A one-particle bond with moving nuclei: (p, p, μ⁻)

With rounded mass ratios and Coulomb forces alone, (p, p, μ⁻) has masses 9, 9 and 1 and charges 1, 1 and −1. In the 3D continuum (ħ = 1),
H = p₁²/18 + p₂²/18 + p₃²/2 + 1/r₁₂ − 1/r₁₃ − 1/r₂₃.
E is the bottom of the spectrum at zero total momentum, with no exchange symmetry imposed.

Final and intermediate bounds are rounded outwards (lower ones down, upper ones up) unless uncertified, with their coefficients and those of P rounded in the safe direction. The gap comes from the printed bounds.

1. Trial states. Any state's mean energy bounds E from above. With R = r₁₂, take ψ² = Rⁿ exp(−r₁₃ − r₂₃ − (b − 1)R). Integrating out particle 3 leaves R the weight (3 + 3R + R²)Rⁿ⁺²e^(−bR), and a factor 1/r₁₃ replaces the bracket by 3 + 3R. Below, the integrals are in units of n!/bⁿ⁺¹. By parts, ψ = e^(−F) has ⟨pᵢ²⟩ = ⟨∇ᵢ²F⟩/2. With ⟨1/r₂₃⟩ = ⟨1/r₁₃⟩, that gives ⟨p₃²⟩ = ⟨1/r₁₃⟩ and ⟨p₁²⟩ = ⟨p₂²⟩ = ⟨2/r₁₃ + 2(b − 1)/R − n/R²⟩/4. The kinetic energy is T = (5/9)⟨1/r₁₃⟩ + (2(b − 1)⟨1/R⟩ − n⟨1/R²⟩)/36, and the net attraction is V = 2⟨1/r₁₃⟩ − ⟨1/R⟩. The best dilation gives −V²/(4T). A scan up to n = 24 suggests the last of these:
n = 0, b = 1.05: the norm is 6/1.05² + 18/1.05³ + 24/1.05⁴ ≈ 40.73611, and ⟨1/r₁₃⟩ ≈ (6/1.05² + 18/1.05³)/40.73611 ≈ 0.515298 and ⟨1/R⟩ ≈ (3/1.05 + 6/1.05² + 6/1.05³)/40.73611 ≈ 0.330968.
So T ≤ 0.28720, V ≥ 0.69962 and E ≤ −0.69962²/(4·0.28720) ≤ −0.4260.
n = 1, b = 1.4: the norm is 18/1.4² + 72/1.4³ + 120/1.4⁴ ≈ 66.65973, and ⟨1/r₁₃⟩ ≈ (18/1.4² + 72/1.4³)/66.65973 ≈ 0.531396, ⟨1/R⟩ ≈ (6/1.4 + 18/1.4² + 24/1.4³)/66.65973 ≈ 0.333271 and ⟨1/R²⟩ ≈ (3 + 6/1.4 + 6/1.4²)/66.65973 ≈ 0.155220.
So T ≤ 0.29832, V ≥ 0.72952 and E ≤ −0.72952²/(4·0.29832) ≤ −0.4459.
n = 5, b = 2.8: the norm is 126/2.8² + 1008/2.8³ + 3024/2.8⁴ ≈ 111.188, and ⟨1/r₁₃⟩ ≈ (126/2.8² + 1008/2.8³)/111.188 ≈ 0.55752, ⟨1/R⟩ ≈ (18/2.8 + 126/2.8² + 336/2.8³)/111.188 ≈ 0.34002 and ⟨1/R²⟩ ≈ (3 + 18/2.8 + 42/2.8²)/111.188 ≈ 0.13298.
So T ≤ 0.32527, V ≥ 0.77502 and E ≤ −0.77502²/(4·0.32527) ≤ −0.4616.

2. Fixed nuclei, from below. Dropping p₁² and p₂² can only lower E (Brattsev and Epstein). With r₁ and r₂ for r₁₃ and r₂₃, E is at least the least value of ε + 1/R, where ε is the lowest level of h = −∇²/2 − 1/r₁ − 1/r₂ with centres R apart. Put ξ = (r₁ + r₂)/R, η = (r₂ − r₁)/R, x = η² and ψ = (ξ + c)^σ·e^(−pξ)P(x), with σ = 2R/(2p) − 1. Then hψ/ψ + 2p²/R² = (GP/P − f)/(2r₁r₂), where y = 1/(ξ + c),
f = σ[2pc + σ + 1 − 2(p(c² − 1) + cσ)y + (σ − 1)(c² − 1)y²] and GP = (1 − x)(p²P − 2P′ − 4xP″) + 4xP′.
By Barta's inequality, P > 0 and GP ≥ P·max f prove that h is at least −2p²/R². P comes from the power series, and a polynomial is nonnegative on [0, 1] if its coefficients' running sums are.
R = 1.7, p = 1.31: σ = 3.4/2.62 − 1 ≈ 0.29771, and c = 0.9 gives f ≤ 1.089 − 0.011y + 0.040y² ≤ 1.095 for 0 < y ≤ 1/1.9. P = 1 + 0.3105x + 0.0283x² has GP − 1.095P = 0.0001 + 0.00015155x + 0.05072808x² − 0.04856563x³ ≥ 0. So R²ε ≥ −3.4322.
R = 3, p = 2.04: σ = 6/4.08 − 1 ≈ 0.47059, and c = 0.9 gives f ≤ 2.421 − 0.033y + 0.048y² ≤ 2.421 for 0 < y ≤ 1/1.9. P = 1 + 0.87x + 0.21x² has GP − 2.421P = 0.0006 + 0.052722x + 0.944934x² − 0.873936x³ ≥ 0. So R²ε ≥ −8.3232.
R = 9, p = 4.99: σ = 18/9.98 − 1 ≈ 0.80361, and c = 0.92 gives f ≤ 8.828 + 0.044y + 0.025y² ≤ 8.858 for 0 < y ≤ 1/1.92. P = 1 + 8.021x + 12.65x² + 8.543x³ + 3.23x⁴ + 0.796x⁵ has GP − 8.858P = 0.0001 + 0.0995841x − 0.0811371x² − 0.0126047x³ + 0.0144287x⁴ + 19.9021886x⁵ − 19.8204796x⁶ ≥ 0. So R²ε ≥ −49.8002.

3. Between those distances. R²ε is concave, since in units of R the operator R²h is linear in R. So it lies above its chords, and for U = ε + 1/R:
R ≤ 0.73: the united atom gives R²ε ≥ −2R², and U ≥ −0.631.
0.73 to 1.7: R²ε ≥ 0.715 − 2.440R, so U ≥ 0.715/R² − 1.44/R ≥ −0.726, with the minimum at R ≈ 0.993.
1.7 to 3: R²ε ≥ 2.964 − 3.763R, so U ≥ 2.964/R² − 2.763/R ≥ −0.644, with the minimum at R ≈ 2.15.
3 to 9: R²ε ≥ 12.415 − 6.913R, so U ≥ 12.415/R² − 5.913/R ≥ −0.705, with the minimum at R ≈ 4.20.
R ≥ 9: ε rises with R (Lieb and Simon), so U ≥ −49.8002/9² ≥ −0.615.
So E ≥ −0.726.

Result: −0.726 ≤ E ≤ −0.4616. The gap is 57.3% of the trial state's total binding, 0.4616. The continuum starts with the atom of particles 1 and 3, at −0.9·1²/2 = −0.45. So the system is bound by at least 0.0116, which the states with n = 0 and n = 1 fail to prove. The exact fixed-nucleus curve, which guided each R and p, would give −0.603 as the lower bound (uncertified).